Density-matrix bounds for H₂NOH and H₂CS at infinite separation

A is hydroxylamine (H₂NOH). The model geometry is Cs, with these bond lengths in Å: N–O 1.41; N–H1, N–H2 1.02; O–H3 0.96. Angles: H1–N–O 105°, H3–O–N 104°. Dihedral: H1–N–O–H3 124°. H_A is its Coulomb Hamiltonian in the natural orbitals of a ¹A′ CASSCF(4,4)/def2-SVP solution (Cs labels), with 7 inner orbitals (6 a′, 1 a″) kept full. It is counted from the determinant with occupations |2200⟩, at −130.8835 hartree.
1 (a′): σ(N–H); N 2p 51%, H1/H2 1s 34%
2 (a″): σ(N–H); N 2p 59%, H1/H2 1s 39%
3 (a′): σ*(N–H); H1/H2 1s 53%, N 2s 21%, non-valence 10%
4 (a″): σ*(N–H); H1/H2 1s 58%, N 2p 35%

B is triplet thioformaldehyde (H₂CS). The model geometry, chosen for the triplet, is Cs, with these bond lengths in Å: C–S 1.69; each C–H 1.10. Angles: H1–C–H2 119°, H1–C–S 119°. H_B is its Coulomb Hamiltonian in the natural orbitals of a ³A″ CASSCF(6,6)/def2-SVP solution (Cs labels), with 9 inner orbitals (8 a′, 1 a″) kept full. It is counted from the determinant with occupations |221100⟩, at −436.3278 hartree.
5 (a′): σ(C–H); H 1s 45%, C 2s 33%
6 (a″): σ(C–H); C 2p 56%, H 1s 40%
7 (a′): π*(C–S); C 2p 84%, S 3p 13%
8 (a″): S 3p
9 (a′): σ*(C–H); H 1s 52%, C 2s 33%
10 (a″): σ*(C–H); H 1s 54%, C 2p 40%

E is the lowest energy, in millihartree (mEh), of H = H_A + H_B with 10 electrons, in any spin and shared in any way between these fixed orbitals. This finite model is defined by its integrals in double precision, and its lower bounds say nothing about the continuum. Does a lower bound for the whole equal the sum of those for the parts?

Energy bounds are rounded outwards (lower ones down, upper ones up). The gaps and percentages that follow come from the printed numbers.

⟨H⟩ is linear in the one- and two-electron density matrices (the moments), so its minimum under conditions that every state obeys is a lower bound, here certified in interval arithmetic. The minimizing moments are called the optimum. With annihilators a, occupations n = a†a and their total N, ⟨Y†Y⟩ ≥ 0 for any linear combination Y of monomials aa (D), a†a† (Q) or a†a (G). For aaa (T1) or a†aa (T2), the three-electron terms cancel in ⟨Y†Y + YY†⟩ ≥ 0. T2′ is ⟨Y†Y + CC†⟩ ≥ 0, where C is of type a†aa and Y adds single annihilators to it.

With 4 electrons, A's lowest singlet has the leading weights |2200⟩ 0.979, |1111⟩ 0.0089, |2002⟩ 0.0054, |0220⟩ 0.0049. With 6 electrons, B's lowest triplet has the leading weights |221100⟩ 0.979, |111111⟩ 0.0074, |201102⟩ 0.0038, |021120⟩ 0.0033. H conserves N_A, the number of electrons on A, so each part can be bounded alone at each charge, by DQG from below and full CI from above.
N_A | charges | spins of the trial states | E_A in | E_B in | sum in
2 | H₂NOH²⁺ + H₂CS²⁻ | 0, 0 | [1777.6, 1777.7] | [391.6, 392.4] | [2169.2, 2170.1]
3 | H₂NOH⁺ + H₂CS⁻ | 1/2, 1/2 | [588.6, 591.8] | [−13.5, −7.8] | [575.1, 584.0]
4 | H₂NOH + H₂CS | 0, 1 | [−45.861, −44.574] | [−42.610, −35.790] | [−88.471, −80.364]
5 | H₂NOH⁻ + H₂CS⁺ | 1/2, 1/2 | [679.0, 686.7] | [274.8, 279.5] | [953.8, 966.2]
6 | H₂NOH²⁻ + H₂CS²⁺ | 1, 0 | [1887.8, 1887.9] | [979.4, 981.1] | [2867.2, 2869.0]
By the same method, the other splits lie above 5295. So −88.471 ≤ E ≤ −80.364, and this model's lowest split is H₂NOH + H₂CS. T1 and T2′ on each part raise the lower bound to −80.468. The trial energy of H₂NOH⁺ + H₂CS⁻ is 664.364 mEh higher. This transfer energy is not the real species', since the orbitals were optimized for H₂NOH + H₂CS, and favour those charges. The correlation energy, −E, is thus 80.364 mEh.

Now bound all 10 orbitals together, with spin-averaged moments and only ⟨X(N − 10)⟩ = 0 for X = 1 or a†a. The integer cuts are ⟨(N_A − j)(N_A − j − 1)⟩ ≥ 0 for whole j, which hold since no integer lies between j and j + 1. Gaps are to the numerically exact trial energy, −80.364. The last four columns are rounded, uncertified moments of each optimum.
conditions | E ≥ | gap over correlation energy | seconds | ⟨N_A⟩ | its variance | ⟨H_A⟩ | ⟨H_B⟩
DQ | −3835 | 4672% | 0.3 | 4.000 | −12.000 | −1534.8 | −2300.1
DQ, and variance ≥ 0 | −476 | 492% | 0.4 | 4.000 | 0.000 | 238.6 | −713.9
DQG | −88.53 | 10% | 0.7 | 4.000 | 0.000 | −45.9 | −42.7
DQG+T1 | −82.150 | 2.2% | 1.5 | 4.000 | 0.000 | −44.7 | −37.4
DQG, plus T1 and T2′ on each part | −80.525 | 0.20% | 2.4 | 4.000 | 0.000 | −44.6 | −35.9
DQG+T1+T2′ | −80.467 | 0.13% | 9.8 | 4.000 | 0.000 | −44.6 | −35.9
DQG and integer cuts | −88.53 | 10% | 0.7 | 4.000 | 0.000 | −45.9 | −42.7
DQG+T1+T2′ and integer cuts | −80.467 | 0.13% | 11 | 4.000 | 0.000 | −44.6 | −35.9

DQ allows a negative variance, which G forbids with Y = N_A − 4.000. Variance ≥ 0 alone brings 90% of G's gain. DQG on the whole is 0.059 mEh (0.073% of the correlation energy) below DQG on the parts. Its occupations are 1.98, 1.98, 0.02, 0.02, 1.98, 1.98, 0.99, 1.01, 0.02, 0.02, against 1.98, 1.98, 0.02, 0.02, 1.98, 1.98, 1.00, 1.00, 0.02, 0.02 in Ψ, the product of the two trial states, each averaged over its spin.

The DQG optimum violates T1 within one part, for example on orbitals 7 [B: π*(C–S)], 8 [B: S 3p] and 10 [B: σ*(C–H)]. Take Y₁ = a₁₀↑a₇↓a₇↑ and Y₂ = a₈↑a₇↓a₇↑ (braces are anticommutators).
rounded mean of | Ψ | DQG
{Y₁†, Y₁} = n₇↑n₇↓n₁₀↑ + (1−n₇↑)(1−n₇↓)(1−n₁₀↑) = 1 − n₇↑ − n₇↓ − n₁₀↑ + n₇↑n₇↓ + n₇↑n₁₀↑ + n₇↓n₁₀↑ | 0.0001 | 0.0058
{Y₂†, Y₂} = n₇↑n₇↓n₈↑ + (1−n₇↑)(1−n₇↓)(1−n₈↑) | 0.0001 | 0.0004
{Y₁†, Y₂} = [n₇↑n₇↓ − (1−n₇↑)(1−n₇↓)]a†₁₀↑a₈↑ = −(1 − n₇↑ − n₇↓)a†₁₀↑a₈↑ | 0.0000 | −0.0064
In the last column the cross term's size exceeds the Cauchy–Schwarz limit √(0.0058×0.0004) = 0.0015. For Y = Y₁ + Y₂, ⟨Y†Y + YY†⟩ = 0.0058 + 0.0004 − 2×0.0064 = −0.0066, against 0.0002 in Ψ. Adding this 2×2 block gives E ≥ −88.45, closing 1.0% of the gap.

The DQG optimum violates T2 within one part, for example on orbitals 8 [B: S 3p], 9 [B: σ*(C–H)] and 10 [B: σ*(C–H)]. Take Y₁ = a†₉↓a₁₀↑a₈↑ and Y₂ = a†₁₀↓a₉↑a₈↑.
rounded mean of | Ψ | DQG
{Y₁†, Y₁} = n₈↑(1−n₉↓)n₁₀↑ + (1−n₈↑)n₉↓(1−n₁₀↑) = n₉↓ − n₈↑n₉↓ + n₈↑n₁₀↑ − n₉↓n₁₀↑ | 0.0062 | 0.0009
{Y₂†, Y₂} = n₈↑n₉↑(1−n₁₀↓) + (1−n₈↑)(1−n₉↑)n₁₀↓ | 0.0063 | 0.0005
{Y₁†, Y₂} = −[n₈↑ + (1−n₈↑)]a†₁₀↑a†₁₀↓a₉↓a₉↑ = −a†₁₀↑a†₁₀↓a₉↓a₉↑ | −0.0042 | −0.0041
In the last column the cross term's size exceeds the Cauchy–Schwarz limit √(0.0009×0.0005) = 0.0007. For Y = Y₁ + Y₂, ⟨Y†Y + YY†⟩ = 0.0009 + 0.0005 − 2×0.0041 = −0.0068, against 0.0041 in Ψ. Adding this 2×2 block gives E ≥ −88.49, closing 0.5% of the gap. Some tries that closed less are left out.